The order of the low levels of NLi⁸⁺ at R = 0.6 bohr

Two electrons move in the continuum around fixed nuclei: N and Li are a distance R apart, where R = 0.6. In atomic units Ĥ = h₁ + h₂ + 1/r₁₂, with h = −∇²/2 − 7/r_N − 3/r_Li. Energies omit the nuclear repulsion, 21/0.6 = 35. The point group is C∞v, of whose rotations about the z axis only multiples of 45° are used to sort the states. Levels are numbered 1¹Σ⁺, 2¹Σ⁺, … in each sector. How much of their order can be proved?

Bounds are rounded outwards (lower ones down, upper ones up). Gaps come from the printed numbers.

The states of h below −2.46 are counted by the eigenvalues above 1 of its Birman–Schwinger kernel. Expanding that in 1300 Sturmians, with a bound on the rest, shows that eigenvalue number 31 is at most 0.943, so there are only 30: 10×σ + 6×π + 3×δ + φ. Gaussian orbitals |i⟩ approximate those, and 7×σ + 3×π + δ more allow for correlation. Bounds on their residuals prove h ≥ Σ eᵢ|i⟩⟨i| − 2.46(1 − P), where P projects on all 45. These are the main ones used below, with their radius about the centre of charge, their mean inverse distance from each kind of centre (which shows where they sit) and their e:

orbital | √⟨r²⟩ | ⟨1/r_N⟩ | ⟨1/r_Li⟩ | e
1σ | 0.298 | 6.95 | 1.74 | −29.590
2σ | 0.549 | 2.08 | 3.65 | −14.397
1π | 0.679 | 1.94 | 1.46 | −10.141
3σ | 0.883 | 1.89 | 1.02 | −9.023
4σ | 0.97 | 1.39 | 1.53 | −6.306
5σ | 1.3 | 1.00 | 1.27 | −5.868
2π | 1.1 | 1.12 | 1.18 | −5.679
1δ | 1.2 | 1.00 | 0.92 | −5.171
3π | 1.5 | 0.94 | 0.79 | −4.837
6σ | 1.8 | 0.90 | 0.61 | −4.413

Without repulsion a configuration has its bare energy, the sum of its e. A state with an electron outside P is only known to lie above −29.590 − 2.46 = −32.050, a ceiling on every bound from these orbitals. Bazley's projection restores part of the repulsion: by Cauchy–Schwarz, 1/r₁₂ is at least the operator that is (Q r₁₂ Q)⁻¹ on a set Q of configurations and 0 elsewhere, so that replacement lowers every level. Here Q holds all 2025 products, and the true Ĥ in the same space gives upper bounds (15 s). Each gap is relative to the level's distance below the one-electron ion at −29.585.

level | leading configuration (uncertified) | its bare energy | lower | upper | gap
1¹Σ⁺ | (1σ)² 99% | −29.590 − 29.590 = −59.180 | −55.294 | −54.982 | 1.2%
1³Σ⁺ | 1σ 2σ over 99% | −29.590 − 14.397 = −43.987 | −42.332 | −42.308 | 0.19%
2¹Σ⁺ | 1σ 2σ 99% | −29.590 − 14.397 = −43.987 | −42.019 | −41.925 | 0.76%
1³Π | 1σ 1π 99% | −29.590 − 10.141 = −39.731 | −38.083 | −38.055 | 0.33%
1¹Π | 1σ 1π 98% | −29.590 − 10.141 = −39.731 | −37.894 | −37.824 | 0.85%
2³Σ⁺ | 1σ 3σ 99% | −29.590 − 9.023 = −38.613 | −37.183 | −37.165 | 0.24%
3¹Σ⁺ | 1σ 3σ 97% | −29.590 − 9.023 = −38.613 | −36.976 | −36.913 | 0.86%
3³Σ⁺ | 1σ 4σ 84% | −29.590 − 6.306 = −35.896 | −34.714 | −34.685 | 0.57%
4¹Σ⁺ | 1σ 4σ 96% | −29.590 − 6.306 = −35.896 | −34.629 | −34.574 | 1.1%
4³Σ⁺ | 1σ 5σ 85% | −29.590 − 5.868 = −35.458 | −34.558 | −34.536 | 0.44%
5¹Σ⁺ | 1σ 5σ 97% | −29.590 − 5.868 = −35.458 | −34.528 | −34.495 | 0.67%
2³Π | 1σ 2π 98% | −29.590 − 5.679 = −35.269 | −34.242 | −34.208 | 0.74%
2¹Π | 1σ 2π 97% | −29.590 − 5.679 = −35.269 | −34.221 | −34.177 | 0.96%
1³Δ | 1σ 1δ 98% | −29.590 − 5.171 = −34.761 | −33.830 | −33.800 | 0.71%
1¹Δ | 1σ 1δ 98% | −29.590 − 5.171 = −34.761 | −33.827 | −33.794 | 0.78%
3³Π | 1σ 3π 97% | −29.590 − 4.837 = −34.427 | −33.593 | −33.569 | 0.60%
3¹Π | 1σ 3π 95% | −29.590 − 4.837 = −34.427 | −33.547 | −33.508 | 0.99%
5³Σ⁺ | 1σ 6σ 97% | −29.590 − 4.413 = −34.003 | −33.254 | −33.237 | 0.47%

The same calculation puts every other level at −33.198 or above, so exactly 5·1 + 4·2 + 5·3 + 4·6 = 52 states lie lower, counting each level's spin and spatial degeneracy. The proved order is 1¹Σ⁺ < 1³Σ⁺ < 2¹Σ⁺ < 1³Π < 1¹Π < 2³Σ⁺ < 3¹Σ⁺ < 3³Σ⁺ < 4¹Σ⁺ < 4³Σ⁺ < 5¹Σ⁺ < {2³Π, 2¹Π} < {1³Δ, 1¹Δ} < 3³Π < 3¹Π < 5³Σ⁺, with overlapping enclosures in braces.

Separate Temple–Lehmann bounds with correlated Gaussians narrow 1¹Σ⁺ to [−54.9928851, −54.9928135], 1³Σ⁺ to [−42.309925, −42.309721], 2¹Σ⁺ to [−41.93107, −41.93043] and 1³Π to [−38.05938, −38.05799].

Where one configuration makes up at least half of both a triplet and a singlet of the same symmetry, the best of these enclosures test Hund's rule. The means are those of the pure configuration in each spin:

configuration | levels | ⟨r₁₂⟩ | ⟨1/r₁₂⟩ | singlet − triplet | lower level
1σ 2σ | 1³Σ⁺, 2¹Σ⁺ | 0.677, 0.629 | 1.70, 2.11 | [0.378651, 0.379495] | triplet
1σ 1π | 1³Π, 1¹Π | 0.693, 0.647 | 1.72, 2.02 | [0.16399, 0.23538] | triplet
1σ 3σ | 2³Σ⁺, 3¹Σ⁺ | 0.798, 0.777 | 1.49, 1.80 | [0.189, 0.270] | triplet
1σ 4σ | 3³Σ⁺, 4¹Σ⁺ | 0.968, 0.957 | 1.28, 1.40 | [0.056, 0.140] | triplet
1σ 5σ | 4³Σ⁺, 5¹Σ⁺ | 1.31, 1.31 | 0.916, 0.984 | [0.008, 0.063] | triplet
1σ 2π | 2³Π, 2¹Π | 1.10, 1.09 | 1.09, 1.13 | [−0.013, 0.065] | undecided
1σ 1δ | 1³Δ, 1¹Δ | 1.18, 1.17 | 0.992, 1.00 | [−0.027, 0.036] | undecided
1σ 3π | 3³Π, 3¹Π | 1.44, 1.44 | 0.880, 0.952 | [0.022, 0.085] | triplet